Barta's bound for the XXZ model on a trivalent cage of 4 quadrilaterals, 4 pentagons and 2 hexagons

For 16 spins 1/2, H = Σ (−SᵢˣSⱼˣ − SᵢʸSⱼʸ + 2 SᵢᶻSⱼᶻ) over 24 bonds: the path 1–2–…–16, 1–6, 1–8, 2–16, 3–14, 4–13, 5–11, 7–10, 9–16, 12–15. Bound the lowest energy E with total Sᶻ = 0, and the step from E to the lowest energy with Sᶻ = 1.

Bounds are rounded outwards (lower ones down, upper ones up) unless marked “about”, and the stars' minima are rounded down. Errors and the step's range come from the printed bounds.

Every exchange element is −1/2, though the graph has odd loops, so E ≥ min Hψ/ψ for any ψ > 0 on the 12,870 configurations with 8 spins down. If a counts antiparallel bonds, ψ = 1 has Hψ/ψ = 12 − 1.5a. As a is at most 22 and averages 24×2×8×8/(16×15) = 64/5, −21 ≤ E ≤ −7.200.

Take ψ = tᵃ with t = 1.45. Exchanging an antiparallel bond's spins adds −½t^(the change in a) to the diagonal energy. The worst configuration at each a:
a | configurations | down spins of the worst | Hψ/ψ
22 | 2 | {1,3,5,7,9,11,13,15} | −10 − ½(8t⁻² + 14t⁻⁴) ≥ −13.487
20 | 56 | {2,4,6,8,9,11,12,14} | −8 − ½(5 + 6t⁻² + 9t⁻⁴) ≥ −12.945
18 | 412 | {1,3,5,8,9,11,13,15} | −6 − ½(t⁴ + 6 + 4t⁻² + 7t⁻⁴) ≥ −12.954
16 | 1654 | {1,2,4,7,9,11,12,13} | −4 − ½(2t⁴ + 6 + 4t⁻² + 4t⁻⁴) ≥ −12.825
14 | 3760 | {1,3,5,8,9,11,14,15} | −2 − ½(2t⁴ + 12) ≥ −12.421
12 | 4228 | {1,2,4,8,9,11,12,13} | −½(4t⁴ + 8) ≥ −12.842
10 | 2180 | {3,4,7,8,9,10,12,13} | 2 − ½(4t⁴ + 4t² + 2) ≥ −12.047
8 | 528 | {3,4,7,8,9,10,13,14} | 4 − ½(8t⁴) ≥ −13.683
6 | 46 | {1…8} | 6 − ½(6t⁴) ≥ −7.262
4 | 4 | {1,5…11} | 8 − ½(4t⁴) ≥ −0.842
So E ≥ −13.683. Raising t worsens the row a = 8, and lowering it a = 22. Numerically, those values of a hold <0.001% and 26% of the true state's weight.

For comparison, a star of d bonds with Sᶻ = m has its lowest level at −Δ/4 − ½√((d+1)²/4 + (Δ² − 1)m²) if |m| ≤ (d − 1)/2, where Δ = 2 is the zz coupling. Its polarized states, at Δd/4, lie higher. H is half the sum of the stars of 3 bonds around every site, with the minima −0.5 − ½√(2² + 3×1²), so E ≥ ½(−16×1.823) = −14.584.

The eigenvector certifies −12.04451 ≤ E ≤ −12.04450. Barta's and Rayleigh's bounds, each optimized, with parameters counted after symmetry and errors relative to that upper end:
  tᵃ (1 parameter): −13.511 (12%) and −11.733 (2.6%)
  a factor per bond (5 parameters): −13.033 (8.2%) and −11.777 (2.2%)
  + pairs at distance 2 (11 parameters, 0.1 s): −12.864 (6.8%) and −11.851 (1.6%)
  + all pairs (20 parameters, 0.2 s): −12.600 (4.6%) and −11.928 (0.97%)
Rayleigh's best t is about 1.741, and at its unrounded value Barta's bound is about −32.8.

With 7 spins down, such functions give [−11.997, −11.299]. So by them alone the step lies between −11.997 + 11.928 = −0.069 and −11.299 + 12.6 = 1.301, which doesn't even show its sign. That sector's eigenvector certifies [−11.43976, −11.43975], and the two eigenvectors narrow the difference to [0.60474, 0.60476].